Weighted clusters for a compass–Heisenberg-type model on the frustrated bilayer kagome lattice, K = (−1, −1, −1), J = 0.2

Spins 1/2 with Pauli matrices σ = (X, Y, Z) sit on the infinite frustrated bilayer kagome lattice. Its 2D cell has six sites (A1 to A6), and A5(1,−1) is A5 shifted by (1,−1) cells. Each cell's 27 bonds form three symmetry classes:
class 1, K₁ = −1: x-bonds A1–A3, A1–A4, A2–A5(1,−1), A2–A6(1,0), A3–A4, A5–A6(0,1); y-bonds A1–A3(−1,1), A1–A4(0,1), A2–A5, A2–A6, A3–A4(1,0), A5–A6 (in a layer, making separate nets)
class 2, K₂ = −1: z-bonds A1–A5, A2–A3, A4–A6 (rungs, making dimers)
class 3, K₃ = −1: x-bonds A1–A2, A1–A6(0,1), A2–A4(1,0), A3–A5(1,−1), A3–A6, A4–A5; y-bonds A1–A2(−1,1), A1–A6, A2–A4, A3–A5, A3–A6(1,0), A4–A5(0,−1) (diagonals between the layers, making a connected net)
H = Σ K σᵞᵢσᵞⱼ + J Σ σᵢ·σⱼ counts each bond once, with J = 0.2. Here γ is the bond's own axis. Bound the ground-state energy per site, e.

Bounds are rounded outwards (lower ones down, upper ones up). Gaps and percentages come from the printed numbers.

Let k₁, k₂, k₃ be the means of ⟨σᵞσᵞ⟩ over each class and c₁, c₂, c₃ those of ⟨σ·σ⟩ over each class. Then e = −2k₁ − 0.5 k₂ − 2k₃ + 0.4 c₁ + 0.1 c₂ + 0.4 c₃. A symmetry that permutes the bonds' axes permutes X, Y and Z with them, by a rotation that includes time reversal if the permutation is odd. One bond is diagonal in Bell states, with levels 0.4, 1.2, −0.8, −0.8. Term by term, e ≥ −(9/2) × 0.8 = −3.6000.

Any state bounds e from above. These repeat a unit along the given cell vectors, perhaps with commuting or disjoint gates on top, so that interval arithmetic can evaluate them on the infinite lattice.
optimized unit | repeated by | e ≤
18 unentangled spins | (1,0) (1,−3) | −1.1529
18 spins with 81 commuting gates exp(−iθSᶻSᶻ), one a bond, in local axes | (1,0) (1,−3) | −1.2953
one 12-site cluster | (1,0) (1,−2) | −1.2761
one 12-site cluster joined by three 4-site gates | (1,0) (1,−2) | −1.3401

For Anderson's cluster bound, spread one cell's total couplings, −12 for k₁, −3 for k₂, −12 for k₃, 2.4 for c₁, 0.6 for c₂ and 2.4 for c₃, over the matching terms in a cluster, to make an operator W. Averaged over its symmetry copies, ⟨W⟩ = 6e in the ground state, so e ≥ λ/6 for its lowest eigenvalue λ. The weights can be tuned, and other terms added with weights that cancel over equivalent places, since neither changes that average. These are six of 47 clusters tried with tuned weights, each the best trade-off of bound and simplicity in its size range, except II, picked as a weaker contrast:
I, a tetrahedron with one of its 14 neighbours: A1, A2, A4, A6, A5(0,−1)
II, a 6-site simplex: A1, A2, A3, A4, A5, A6
III, a triangle with four of its eleven neighbours: A1, A2, A5, A6, A3, A6(0,1), A2(−1,1)
IV, a 6-site simplex with three of its twelve neighbours: A1, A2, A3, A4, A5, A6, A2(−1,1), A3(−1,1), A4(0,1)
V, a class-2 bond with its eight neighbours: A1, A5, A2, A3, A2(−1,1), A3(−1,1), A4, A6, A4(0,1), A6(0,1)
VI, a class-1 triangle with nine of its 15 neighbours: A1, A3, A4, A2, A5, A6, A1(0,−1), A4(1,0), A3(−1,1), A3(−1,0), A4(0,1), A1(1,−1)

The table has certified lower bounds on e, with the number of free weights in brackets. The gap is from a row's best bound to the best trial state's energy, relative to that energy's magnitude, 1.3401.
cluster | sites | bonds by class | equal weights | tuned weights | added pair terms | added four-site terms | gap | seconds
I | 5 | 3+1+4 | −2.0812 | −1.7480 (10) | −1.7372 (21) | −1.7303 (27) | 29% | 0.2
II | 6 | 6+3+6 | −1.8283 | none free | none free | none free | 36% | <0.1
III | 7 | 7+2+6 | −1.8451 | −1.6286 (24) | −1.5955 (54) | not run | 19% | 0.9
IV | 9 | 10+4+10 | −1.7228 | −1.5196 (42) | −1.4966 (105) | not run | 12% | 4
V | 10 | 12+5+12 | −1.6875 | −1.5016 (12) | −1.4831 (22) | not run | 11% | 1
VI | 12 | 15+3+12 | −1.9450 | −1.5468 (14) | −1.5150 (38) | not run | 13% | 9
On V, tuned weights close 54% of the gap from −1.6875 and added pair terms 5.3%. The 5 sites of I beat the 6 of II by 0.098.

Number the sites of V from 1 to 10. Each row's terms share its weight evenly.
for | terms | equal weight | mean in a ground state of that W | tuned weight
k₁ | 1–4, 1–6, 2–3, 2–5 | −4 | 0.632 | −8.9
k₁ | 1–7, 1–9, 2–8, 2–10 | −4 | 0.653 | −4.29
k₁ | 3–8, 4–7, 5–10, 6–9 | −4 | 0.868 | 1.19
k₂ | 1–2 | −0.6 | 0.131 | −1.54
k₂ | 3–4, 5–6 | −1.2 | 0.287 | −1.5
k₂ | 7–8, 9–10 | −1.2 | 0.185 | 0.04
k₃ | 1–3, 1–5, 2–4, 2–6 | −4 | 0.244 | −7.19
k₃ | 1–8, 1–10, 2–7, 2–9 | −4 | 0.633 | −2.99
k₃ | 3–7, 4–8, 5–9, 6–10 | −4 | 0.268 | −1.82
c₁ | 1–4, 1–6, 2–3, 2–5 | 0.8 | 0.705 | 1.42
c₁ | 1–7, 1–9, 2–8, 2–10 | 0.8 | 0.803 | 1.05
c₁ | 3–8, 4–7, 5–10, 6–9 | 0.8 | 0.843 | −0.07
c₂ | 1–2 | 0.12 | 0.955 | −0.24
c₂ | 3–4, 5–6 | 0.24 | 0.576 | 1.44
c₂ | 7–8, 9–10 | 0.24 | 0.576 | −0.6
c₃ | 1–3, 1–5, 2–4, 2–6 | 0.8 | 0.724 | 0.53
c₃ | 1–8, 1–10, 2–7, 2–9 | 0.8 | 0.794 | 1.04
c₃ | 3–7, 4–8, 5–9, 6–10 | 0.8 | 0.281 | 0.83
Equal weights let k₃ be 0.244 on 1–3 but 0.633 on the equivalent 1–8. Tuning gives these two terms the weights −1.8 and −0.75, and both means become 0.439 in a mixture of the tuned W's lowest states. With these rounded weights, interval Cholesky factorization proves W ≥ −9.0137, so e ≥ −1.5023. The table's −1.5016 comes from a separate certificate, with the weights tuned to seven decimals.

That optimum still tells apart operators that the lattice makes equivalent. Added terms equalize the set below, the best of up to four tried, using two of the ten further free weights.
added terms | mean beforehand | weight
Z₁Z₃, Z₁Z₅, Z₂Z₄, Z₂Z₆ | −0.173 | −0.17
Z₁Z₈, Z₁Z₁₀, Z₂Z₇, Z₂Z₉ | −0.098 | 1.33
Z₃Z₇, Z₄Z₈, Z₅Z₉, Z₆Z₁₀ | −0.265 | −1.16
The 18 earlier weights are now −7.34, −4.59, −0.07, −1.59, −1.12, −0.29, −8.13, −1.21, −2.66, 1.1, 0.63, 0.67, −0.54, 1.07, 0.07, 0.94, −0.03, 1.49. With this rounding, W ≥ −8.9022, so e ≥ −1.4837, a gain of 0.0186. The table's −1.4831 comes from a separate certificate, with all 22 free weights tuned to seven decimals.

The best lower bound is the table's entry for V with added pair terms, whose certificate isn't printed. So −1.4831 ≤ e ≤ −1.3401, which is 0.1872 to 0.3302 below the unentangled state's −1.1529.
uncertified mean | optimum of cluster V | best trial state | difference × coefficient in e
k₁ | 0.4876 | 0.4980 | −0.0208
k₂ | 0.2833 | 0.2256 | 0.0289
k₃ | 0.4080 | 0.4844 | −0.1528
c₁ | 0.4565 | 0.8073 | 0.1403
c₂ | 0.6073 | 0.9261 | 0.0319
c₃ | 0.5160 | 0.8046 | 0.1154
The last column adds up to 0.1429, which differs from cluster V's gap of 0.1430 owing to rounding.

Retuning cluster V, without added terms, at other values of J gives these bounds, beside some of its uncertified means:
J | e ≥ | c₁ | c₂ | c₃
−0.4 | −4.0278 | 0.98 | 0.99 | 0.98
−0.2 | −3.1459 | 0.97 | 0.98 | 0.97
0 | −2.2805 | 0.94 | 0.96 | 0.94
0.4 | −1.2789 | 0.03 | 0.48 | −0.05
0.6 | −1.3854 | −0.47 | 0.53 | −0.26
1 | −2.1057 | −0.68 | 0.56 | −0.61
Used as a trial state at another J, the original ground state has energy e + (2c₁ + 0.5 c₂ + 2c₃)(J − 0.2), which can't be below that row's bound. Since e ≤ −1.3401, J = 0.4 gives 2c₁ + 0.5 c₂ + 2c₃ ≥ (−1.2789 + 1.3401)/0.2 ≥ 0.306 and J = −0.4 gives 2c₁ + 0.5 c₂ + 2c₃ ≤ (−4.0278 + 1.3401)/(−0.6) ≤ 4.480.